Ising triangular-lattice fragment of seven spins with a mode that stretches one bond and shortens another

With Pauli matrices X, Y, Z, and no cut-off on the quanta, whose energy is the unit,
H = h + a†a + gV(a + a†), g = 0.4,
h = 0.25(X₁ + X₂ + X₃ + X₄ + X₅ + X₆ + X₇) + 0.25(Z₁Z₂ + Z₂Z₃ + Z₂Z₄ + Z₃Z₄ + Z₄Z₅ + Z₅Z₆ + Z₆Z₇),
V = −Z₅Z₆ + Z₆Z₇.
Enclose the lowest energy E.

Bounds are rounded outwards (lower ones down, upper ones up). Gaps come from the printed numbers.

h has the lowest level −2.126. With |A|² = A†A, dropping |a + gV|² leaves h − 0.16V² ≥ −2.459, where
V² = 2 − 2Z₅Z₇.
The bound ignores the commutators
C = [h, V] = 0.5i(Y₅Z₆ + Z₅Y₆ − Y₆Z₇ − Z₆Y₇),
D = [V, C] = −X₅ − X₇ − 2X₆ + 2Z₅X₆Z₇,
C†C = 1 + 0.5(X₅X₆ − Y₅Y₇ − Z₅Z₇ + X₆X₇).

Eigenstates have ⟨[H, Va]⟩ = ⟨(C − V)a − gV²⟩ = 0. Adding cg times this and its adjoint turns the square into |a + g(1 − c)V − gcC|², and leaves h − g²[(1 + c²)V² − c(1 − c)D + c²C†C]. Its lowest level, a lower bound on E for any c, is at least −2.386 at c = 0.15, −2.376 at 0.2, −2.373 at 0.25, −2.378 at 0.3 and −2.408 at 0.4 (near the best of eleven values tried, 60 ms in all). For c = 0.25 the operator is
h − 0.17V² + 0.03D − 0.01C†C = −0.35 + 0.25(X₁ + X₂ + X₃ + X₄) + 0.22(X₅ + X₇) + 0.19X₆ + 0.25(Z₁Z₂ + Z₂Z₃ + Z₂Z₄ + Z₃Z₄ + Z₄Z₅ + Z₅Z₆ + Z₆Z₇) − 0.005(X₅X₆ − Y₅Y₇ + X₆X₇) + 0.345Z₅Z₇ + 0.06Z₅X₆Z₇.

The adiabatic bound works with the coordinate q = (a + a†)/2 instead. The zero-point energy of an oscillator of frequency κ gives a†a ≥ (1 − κ²)q² − (1 − κ)/2, and what is left can be minimized at each q. The lowest level of h + 0.8qV is concave in q, so it lies above its chords, and its slope is at most 1.6 in size. At q = −1, −0.8, …, 1 it is at least −3.016, −2.733, −2.478, −2.28, −2.165, −2.126, −2.152, −2.26, −2.461, −2.722, −3.009. With κ = 0.4 the worst piece is −1.601 + 1.415q + 0.84q² − 0.3, at q ≈ −0.842, so E ≥ −2.497. A finer grid gives −2.495 at κ = 0.4, and a coherent state at q = −0.1 gives E ≤ −2.126.

Ritz gives −2.244 with 1 quantum, −2.283 with 2 and −2.29631 with 4. From below, E ≥ x if every 128×128 pivot Fₙ = h + n − x − (n + 1)g²VFₙ₊₁⁻¹V is positive, where a completed square shows Fₙ ≥ n/2 for large n. With that and Ritz at 15 quanta, E is in [−2.2966545, −2.2966544] (0.3 s). Relative to the shift from h's level (≈ 0.171) the gaps are 95% (square), 45% (commutator) and 116% (adiabatic).

uncertified means | h | V² | D | C†C
lowest level at c = 0 | −2.01 | 2.83 | 4.43 | 1.82
at c = 0.25 | −2.02 | 2.74 | 4.35 | 1.82
Ritz state, with ⟨a†a⟩ ≈ 0.20 | −1.94 | 2.53 | 3.06 | 1.81

As g varies, with the lower bounds on the left:
g | square | commutator (c) | adiabatic (κ) | E | coherent state
0.1 | −2.140 | −2.136 (0.25) | −2.147 (0.96) | [−2.132, −2.131] | −2.125
0.2 | −2.185 | −2.169 (0.25) | −2.202 (0.85) | [−2.154, −2.153] | −2.125
0.3 | −2.282 | −2.239 (0.25) | −2.302 (0.65) | [−2.200, −2.199] | −2.125
0.4 | −2.459 | −2.373 (0.25) | −2.495 (0.4) | [−2.297, −2.296] | −2.126
0.6 | −3.126 | −2.931 (0.25) | −3.256 (0.15) | [−2.842, −2.841] | −2.798
0.8 | −4.188 | −3.965 (0.1) | −4.368 (0.1) | [−3.898, −3.897] | −3.890